A correlation in the four-state Potts antiferromagnet on the Cairo pentagonal lattice

The infinite Cairo pentagonal lattice has sites A to F in each cell (x,y). The bonds are A–B, A–C, A–E(0,−1), B–C(1,0), B–D, B–F(0,−1), C–E, D–E, D–F, E–F(−1,0) and their translates, where a bare letter means cell 0. Each site has one of the colours a, b, c, d, and δᵢⱼ is 1 for equal colours and 0 otherwise. The Boltzmann weight has a factor (1/4)^δᵢⱼ for each bond. Bound ⟨δᵢⱼ⟩ on sites A and B, averaged over the lattice's symmetries, in any periodic Gibbs state.

Bounds are rounded outwards (lower ones down, upper ones up), and the gaps between them come from the printed numbers.

Averaging over lattice symmetries and permuting the colours keeps a state Gibbs. In a Gibbs state any finite set of free sites has Boltzmann probabilities given its boundary (the Dobrushin–Lanford–Ruelle equations), but the boundary's distribution is unknown. So any quantity's average lies between its least and greatest conditional mean, and terms that average to zero by symmetry may be added to it first. The tables give these conditional means, with one boundary state for each distinct row of means, and in each ⟨X⟩ is the wanted average.

Let site 0 = A be free, with the boundary 1 = B, 2 = C, 3 = E(0,−1). Take X = (δ₀₁ + δ₀₃)/2.
boundary | odds a:b:c:d | X
aaa | 1:64:64:64 | 1/193
aab | 1:4:16:16 | 5/74
aba | 1:4:16:16 | 1/37
abc | 1:1:1:4 | 1/7
X is least at aaa, so ⟨X⟩ ≥ 1/193. X is greatest at abc, so ⟨X⟩ ≤ 1/7.

Let sites 0 = A and 1 = B be free, with the boundary 2 = C, 3 = E(0,−1), 4 = C(1,0), 5 = D, 6 = F(0,−1). Take X = δ₀₁, Y = (δ₀₃ + δ₁₄ + δ₁₅ + δ₁₆)/4, V = δ₁₂ and W = δ₃₆. By symmetry ⟨X⟩ = ⟨Y⟩ and ⟨V⟩ = ⟨W⟩.
boundary | X | Y | V | W | X − (3/14)(X − Y) + (1/32)(V − W) | X − (1/4)(X − Y)
aaaaa | 0.1074 | 0.0118 | 0.0067 | 1 | 0.056 | 0.084
aaaab | 0.1045 | 0.0509 | 0.0350 | 0 | 0.094 | 0.091
aaaba | 0.1045 | 0.0509 | 0.0350 | 1 | 0.063 | 0.091
aaabb | 19/202 | 43/808 | 0.136 | 0 | 0.090 | 0.084
aaabc | 97/1081 | 0.119 | 0.179 | 0 | 0.102 | 0.097
aabba | 19/202 | 43/808 | 0.136 | 1 | 0.058 | 0.084
aabbb | 76/1123 | 64/7861 | 0.393 | 0 | 0.067 | 0.053
aabbc | 88/1549 | 0.040 | 0.498 | 0 | 0.069 | 0.053
aabca | 97/1081 | 0.119 | 0.179 | 1 | 0.070 | 0.097
aabcd | 13/304 | 0.095 | 193/304 | 0 | 0.074 | 0.056
abaaa | 0.096 | 0.029 | 37/5989 | 0 | 0.082 | 0.079
abaab | 0.123 | 0.083 | 37/1081 | 1 | 0.084 | 0.113
abaac | 97/1189 | 0.060 | 37/1189 | 0 | 0.078 | 0.076
ababa | 0.123 | 0.083 | 37/1081 | 0 | 0.115 | 0.113
ababb | 0.1230 | 0.0849 | 0.1369 | 1 | 0.088 | 0.113
ababc | 11/107 | 127/856 | 37/214 | 0 | 0.118 | 391/3424
abacb | 11/107 | 127/856 | 37/214 | 1 | 0.087 | 391/3424
abacc | 11/152 | 1/16 | 37/304 | 0 | 0.074 | 0.070
abacd | 13/241 | 109/964 | 37/241 | 0 | 0.071 | 0.069
abbba | 0.1230 | 0.0849 | 0.1369 | 0 | 0.119 | 0.113
abbbb | 0.0963 | 0.0367 | 0.3954 | 1 | 0.065 | 0.081
abbbc | 97/1189 | 0.070 | 0.498 | 0 | 0.095 | 0.079
abbcb | 97/1189 | 0.070 | 0.498 | 1 | 0.063 | 0.079
abbcc | 11/152 | 85/1216 | 37/76 | 0 | 0.087 | 0.072
abbcd | 13/241 | 59/482 | 148/241 | 0 | 0.088 | 0.071
abccb | 11/152 | 85/1216 | 37/76 | 1 | 0.056 | 0.072
abccc | 97/1639 | 83/3278 | 0.361 | 0 | 0.063 | 0.051
abccd | 13/331 | 67/1324 | 148/331 | 0 | 129/2317 | 0.042
abcdb | 13/241 | 59/482 | 148/241 | 1 | 0.057 | 0.071
X − (3/14)(X − Y) + (1/32)(V − W) is least at abccd, so ⟨X⟩ ≥ 129/2317. X − (1/4)(X − Y) is greatest at ababc and abacb, so ⟨X⟩ ≤ 391/3424.

Using every such identity gives a linear program for the boundary states' probabilities. Each row below adds one set of free sites, which replaces any that it contains. Gaps are relative to |⟨δᵢⱼ⟩ − 1/4|, the distance from random states, which is 0.171 at the last row's midpoint.
region added | unknowns | ⟨δᵢⱼ⟩ ≥ | ⟨δᵢⱼ⟩ ≤ | gap | time
each single site | 11 | 0.005 | 0.143 | 81% | 0.01 s
A, C | 16 | 0.026 | 0.125 | 58% | <0.01 s
A, B | 60 | 0.063 | 0.112 | 29% | 0.02 s
A, B, C(1,0) | 116 | 0.068 | 0.095 | 16% | 0.03 s
A, B, D | 303 | 0.073 | 0.085 | 7.0% | 0.2 s
F(−1,−1), B(−1,0), A, C | 294 | 0.0746 | 0.0826 | 4.7% | 0.7 s

In row 4, the range is [0.041, 0.108] from one region and its own symmetries alone, the same with identities between single sites and [0.066, 0.098] with those between pairs. With the weight (1/4)^(δᵢⱼ) changed to w^(δᵢⱼ), row 4 gives [0.024, 0.047] at w = 1/10, [0.043, 0.070] at w = 1/6, [0.110, 0.133] at w = 2/5 and [0.162, 0.176] at w = 3/5.